⁷⁰Se in the p3/2–f5/2–p1/2 shell model with pairing and quadrupole forces

⁷⁰Se is modelled as six protons and eight neutrons outside an inert ⁵⁶Ni core, in the finite basis of the orbits 1p3/2, 0f5/2 and 1p1/2 at ε = 0, 0.8 and 1.1 MeV. They interact only through isovector pairing of time-reversed states, with G = 0.3 MeV (so that a J = 0 pair in one orbit gains (j + ½)G), and the force −0.05 MeV·(r₁r₂/b²)² P₂(cos θ₁₂) between distinct nucleons, for oscillator orbitals of length b. Bound the ground-state energy E, the lowest of 51,630 levels.

Bounds are rounded outwards (lower ones down, upper ones up). Gaps come from the printed numbers.

Diagonal elements of the interaction V, in MeV:
p3/2–p3/2, J = 0…3: −0.80, −0.04, 0.12, −0.04
p3/2–f5/2, J = 1…4: −0.17, 0.05, 0.10, −0.07 (T = 0) and −0.15, −0.004, 0.15, −0.04 (T = 1)
p3/2–p1/2, J = 1, 2: −0.20, −0.04 (T = 0) and 0.20, 0.04 (T = 1)
f5/2–f5/2, J = 0…5: −1.13, −0.15, −0.02, 0.10, 0.12, −0.08
f5/2–p1/2, J = 2, 3: 0.03, −0.14 (T = 0) and −0.03, 0.14 (T = 1)
p1/2–p1/2, J = 0, 1: −0.30, 0
Between J = 0 pairs in p3/2, f5/2, p1/2, V ≈ [−0.80, −0.78, −0.71; −0.78, −1.13, −0.76; −0.71, −0.76, −0.30].

Average over all determinants of protons (p3/2)⁴ (f5/2)², neutrons (p3/2)⁴ (f5/2)⁴. Pair counts times means of the unrounded V, isospin 0 then 1, are 10·(−0.0405) + 18·(−0.0325) for p3/2–p3/2, 12·(−0.0100) + 36·0.0100 for p3/2–f5/2 and (14/3)·(−0.0331) + (31/3)·(−0.0137) for f5/2–f5/2. With Σε = 4.8, this centroid gives E ≤ 3.76.

H is the sum over 91 pairs of V + (ε₁ + ε₂)/13, whose lowest eigenvalues, with their (J, T), are at least −2.217 (0, 1), −0.426 (1, 0), −0.356 (1, 0), −0.290 (2, 0) and −0.271 (2, 1). So E ≥ 91·(−2.217) ≥ −201.75. By Yang's bound one pair state holds at most 14·12/(2·24) = 7/2 pairs, so filling the multiplets gives E ≥ (21/2)·(−2.217) + (21/2)·(−0.426) + (21/2)·(−0.356) + (35/2)·(−0.290) + 42·(−0.271) ≥ −47.95.

Minimizing ⟨H⟩ over two-body density matrices that obey necessary conditions gives a lower bound. Coupled to good angular momentum, the matrix has 63 entries, with ⟨T²⟩ ≥ 2. D, Q and G require ⟨O†O⟩ ≥ 0 for O = aa, a†a† and a†a, and T1 and T2 require ⟨O†O + OO†⟩ ≥ 0 for a†a†a† and a†a†a, in blocks labelled by the rank and isospin of O. Where a row's optimum clearly violates a block not yet imposed, one is named. The last row gives up isospin averaging, to fix exactly Z = 6 valence protons.
conditions | blocks, largest size | E ≥ | gap | violated eigenvalue | time
D | 10, 5 | −201.69 | 3589% | G(1, 0): −8.4 | 20 ms
DQ | 20, 5 | −95.90 | 1689% | G(1, 0): −4.0 | 30 ms
DG | 22, 8 | −7.35 | 99% | Q(3, 0): −0.16 | 50 ms
DQG | 32, 8 | −5.75 | 71% | T2(1/2, 1/2): −0.26 | 50 ms
+T1 | 45, 22 | −4.43 | 47% | T2(7/2, 1/2): −0.11 | 0.1 s
+T2 | 60, 66 | −2.61 | 14% | – | 0.7 s
+sharp Z | 64, 130 | −2.14 | 5.9% | – | 10 s
From above, Hartree–Fock (90 ms) gives 1.67 and diagonalization (51,630 states, 3 s) gives −1.81. So −2.14 ≤ E ≤ −1.81 MeV, with the lower bound from the +sharp Z row, whose own certificate isn't printed. Gaps to that upper bound are shares of 5.57 MeV, the trial state's gain below the centroid.

In the trial state, the DQG certificate's squares make up its gap of 3.94 MeV (G 57%, Q 43%). Of its 12 G blocks, these matter most. Listed, from unrounded values, are the lowest eigenvalue at the DQ optimum, the MeV lost if the block is dropped, its squares' value in the trial state, and the main transitions in its leading square.
block | eigenvalue | loss | value | transitions
(1, 0) | −4.00 | 3.7 | 0.15 | 46% f5/2→f5/2, 39% p3/2→p3/2, 13% f5/2→p3/2
(3, 0) | −3.64 | 1.9 | 0.21 | 34% f5/2→f5/2, 24% p1/2→f5/2, 17% f5/2→p1/2
(2, 0) | −3.64 | 0.99 | 0.27 | 31% p1/2→f5/2, 24% f5/2→p3/2, 23% f5/2→p1/2
(5, 0) | −3.32 | 0.37 | 0.06 | 100% f5/2→f5/2
(1, 1) | −1.00 | 0.30 | 0.67 | 38% f5/2→p3/2, 29% p1/2→p1/2, 20% f5/2→f5/2
(4, 0) | −3.16 | 0.25 | 0.05 | 70% f5/2→p3/2, 30% p3/2→f5/2
(2, 1) | −0.91 | 0.089 | 0.37 | 49% p1/2→p3/2, 25% f5/2→p1/2, 21% f5/2→p3/2
(3, 1) | −0.91 | 0.086 | 0.31 | 56% p1/2→f5/2, 27% f5/2→p1/2, 11% f5/2→f5/2

The orbits' occupations (uncertified), and the number of pairs in the fullest J = 0 isotriplet, with I the total spin:
optimum | p3/2 | f5/2 | p1/2 | pairs | ⟨I²⟩
DQ | 4.99 | 7.01 | 2.00 | 45.48 | −451.4
DQG | 5.30 | 6.91 | 1.79 | 4.44 | 0.0
+T1 | 5.84 | 6.93 | 1.23 | 4.30 | 0.0
+T2 | 6.35 | 6.64 | 1.01 | 3.79 | 2.2
Hartree–Fock | 7.10 | 6.31 | 0.60 | 2.40 | 16.2
diagonalization | 6.39 | 6.41 | 1.20 | 3.93 | 0

With ⟨H⟩ ≤ −1.8 (just above the upper bound) added, the last rung proves that the lowest state has, on average, 5.26 to 7.20 nucleons in p3/2, 5.48 to 7.59 in f5/2 and 0.50 to 2.03 in p1/2. So p3/2 holds at least 0.80 fewer than the 8 of simple filling.